Ising model on the Lieb lattice, with J₁, J₂, J₃, W and h

The infinite Lieb lattice consists of the integer points (x, y) with no odd coordinate (type A) or one (type B), with metric R² = x² + y². Each site has a spin σ = ±1, and H = Σ J σᵢσⱼ + Σ W σᵢσⱼσₖ − Σ h σᵢ, counting each pair once, with couplings labelled by symmetry class. W acts on every image of the straight row (0,0), (1,0), (2,0) (2/3 per site).

class | R² | example | pairs per site
1 | 1 | (0,0) to (1,0), A–B | 4/3
2 | 2 | (1,0) to (0,1), B–B | 4/3
3 | 4 | (0,0) to (2,0), A–A | 2/3

Bound the ground-state energy per site, E₀, for (J₁, J₂, J₃, W, h) = (5, 1, 5, −1, 6), (5, 2, 1, 1, 1) and (8, 3, 1, 1, 3).

With spatial averages M = ⟨σ⟩, C = ⟨σᵢσⱼ⟩ and T = ⟨σᵢσⱼσₖ⟩, the energy per site is E = (4/3)J₁C₁ + (4/3)J₂C₂ + (2/3)J₃C₃ + (2/3)WT − (1/3)hM_A − (2/3)hM_B. An inequality that holds in every state of a small cluster can be averaged over all the cluster's symmetry images. That makes it a linear constraint on these moments in any configuration, periodic or not. Below, a, b, c, … are the values on a cluster's sites, in order, and brackets give the classes of their pairs. Each step adds a constraint that the last optimum violates, and minimizes E again. The steps were picked from a wider search, with the final certificate known.

For (5, 1, 5, −1, 6), E = −2M_A − 4M_B + (20/3)C₁ + (4/3)C₂ + (10/3)C₃ − (2/3)T. Term by term, E ≥ −18 at the moments (M_A, M_B, C₁, C₂, C₃, T) = (1, 1, −1, −1, −1, 1).
On the pair a (0,0), b (1,0) [types AB; in class 1], L₁ = ⟨(1−a)(1−b)⟩ = 1 − M_A − M_B + C₁ ≥ 0. It was −2 at the last optimum; now linear programming gives E ≥ −14 at (−1, 1, −1, −1, −1, 1).
On (1,0), (0,1) [types BB; in class 2], L₂ = ⟨(1−a)(1−b)⟩ = 1 − 2M_B + C₂ ≥ 0. It was −2; now E ≥ −12 at (0, 0, −1, −1, −1, 1).
On the straight row a (0,0), b (1,0), c (2,0) [types ABA; ab, bc in class 1; ac in 3], ⟨(a+b+c)²⟩ = 3 + 4C₁ + 2C₃ ≥ 1, as the sum is odd, so L₃ = 1 + 2C₁ + C₃ ≥ 0. It was −2; now E ≥ −22/3 at (1, 0, 0, −1, −1, 1).
On (0,0), (2,0) [types AA; in class 3], L₄ = ⟨(1−a)(1−b)⟩ = 1 − 2M_A + C₃ ≥ 0. It was −2; now E ≥ −20/3 at (0, 1, 0, 1, −1, 1).
On (0,0), (1,0), (2,0) [types ABA; ab, bc in 1; ac in 3; abc in T], L₅ = ⟨(1−a)(1−b)(1−c)⟩ = 1 − 2M_A − M_B + 2C₁ + C₃ − T ≥ 0. It was −2; now E ≥ −16/3 at (0, 1, 0, 1, −1, −1).
The certificate is E + 16/3 = (4/3)L₂ + (7/3)L₃ + L₅ + (1/3)(1 − M_B) + (1/3)(1 + T), in which no term is negative. From above, a search of periodic cells suggests σ = −1 only where x + y ≡ 0 mod 4 (6-site √2×√2 cell). Per cell 4 of 8, 0 of 8 and 4 of 4 pairs are antiparallel, which matches the optimum, so E₀ = −16/3.
Relative to the ordering energy (a uniformly random configuration’s energy minus this one’s), 16/3, the gap went 238%, 163%, 125%, 38%, 25%, 0, and dropping one constraint reopens it to 50% (L₂), 88% (L₃) or 25% (L₅). For general couplings the multipliers are (4J₁ − 4J₃)/3 on L₁, 4J₂/3 on L₂, (4J₁ − h)/6 on L₃, (4J₃ + h − 4J₁)/6 on L₅, (4J₃ + 3h − 4J₁ − 16J₂)/6 on (1 − M_B) and (4J₃ + 4W + h − 4J₁)/6 on (1 + T). Varying J₃ alone, the proof holds for 9/2 ≤ J₃ ≤ 5. Below 9/2 the structure is beaten by σ = −1 on type A and σ = +1 on type B, with moments (−1, 1, −1, 1, 1, 1).

For (5, 2, 1, 1, 1), E = −(1/3)M_A − (2/3)M_B + (20/3)C₁ + (8/3)C₂ + (2/3)C₃ + (2/3)T. With L₁ to L₅, E ≥ −28/3 at (0, 0, −1, −1, 1, −1).
On (0,0), (1,0), (0,1) [types ABB; ab, ac in 1; bc in 2], (a+b+c)² ≥ 1 gives L₆ = 1 + 2C₁ + C₂ ≥ 0. It was −2; now E ≥ −13/3 at (1/3, 1/3, −1/3, −1/3, −1/3, −1).
On a (0,0), b (1,0), c (2,0), d (0,1), e (2,1), f (0,2) [types ABABBA], add these lines, whose means follow the arrows:
  −f − 2a − 3c → −6M_A
  −2e − 3(b + d) → −8M_B
  2ce + ab + ad + bc + df → 6C₁
  2(bd + be) → 4C₂
  ac + af → 2C₃
  2cd − 2ef → 0, in a further class 4, with R² = 5
  abc + adf → 2T
Over 2⁶ states the least sum is −8, so L₇ = 4 − 3M_A − 4M_B + 3C₁ + 2C₂ + C₃ + T ≥ 0. It was −4/3, but (−1/5, 3/5, −3/5, 1/5, 1/5, −1) still reaches −13/3.
On the sites of L₅, L₈ = ⟨(1+a)(1+b)(1+c)⟩ = 1 + 2M_A + M_B + 2C₁ + C₃ + T ≥ 0. It was −4/5; now E ≥ −25/6 at (1/2, 0, −1/2, 0, 0, −1).
The certificate is E + 25/6 = (43/72)L₁ + (1/9)L₄ + (29/12)L₆ + (1/8)L₇ + (31/72)L₈ + (1/9)(1 + T). Take σ = −1 only at (0,0), (2,1), (1,2), (3,2), (2,3), with periods (4,0), (0,4) (12-site 2×2 cell). Per cell 12 of 16, 8 of 16 and 4 of 8 pairs are antiparallel, which matches the optimum, so E₀ = −25/6.
Relative to the ordering energy, 25/6, the gap went 124%, 4.0%, 4.0%, 0, and dropping one constraint reopens it to 7.2% (L₁), 116% (L₆), 4.0% (L₇) or 4.0% (L₈). Dropping just L₄ costs nothing. The simpler choice of σ = −1 only where 2x + y ≡ 0 mod 4 (6-site cell) has moments (0, 1/2, −1/2, 0, 0, −1/2), so the certificate's nonzero terms are L₄ = 1 and 1 + T = 1/2, and it lies (1/9)·1 + (1/9)·(1/2) = 1/6 above the lower bound.

For (8, 3, 1, 1, 3), E = −M_A − 2M_B + (32/3)C₁ + 4C₂ + (2/3)C₃ + (2/3)T. With L₁ to L₈, E ≥ −20/3 at (0, 1/2, −1/2, 0, 0, −1/2).
The certificate is E + 20/3 = (23/12)L₁ + (1/6)L₂ + (11/3)L₆ + (1/12)L₇ + (7/12)L₈. Take σ = −1 only where 2x + y ≡ 0 mod 4 (6-site cell). Per cell 6 of 8, 4 of 8 and 2 of 4 pairs are antiparallel, which matches the optimum, so E₀ = −20/3.
Relative to the ordering energy, 20/3, dropping one constraint reopens the gap to 23% (L₁), 2.5% (L₂), 110% (L₆), 1.7% (L₇) or 15% (L₈). For general couplings the multipliers are (10J₁ − 20J₂ − 10J₃ + W + 4h)/12 on L₁, (h − 2W)/6 on L₂, (2J₃ − 2W)/3 on L₃, (2J₁ + 4J₂ − 2J₃ − W − h)/6 on L₆, (4J₂ + 2J₃ + 3W − 2J₁)/12 on L₇ and (2J₁ − 4J₂ − 2J₃ + 5W)/12 on L₈. Varying h alone, the proof holds for 2 ≤ h ≤ 25. Below 2 the structure is beaten by σ = −1 only at (0,0), (2,1), (1,2), (3,2), (2,3), with periods (4,0), (0,4) (12-site 2×2 cell), with moments (1/2, 0, −1/2, 0, 0, −1). Above 25 it is beaten by σ = −1 only where x + y ≡ 0 mod 4 (6-site √2×√2 cell), with moments (0, 1, 0, 1, −1, −1).

The searches whose results were kept took 0.4 s.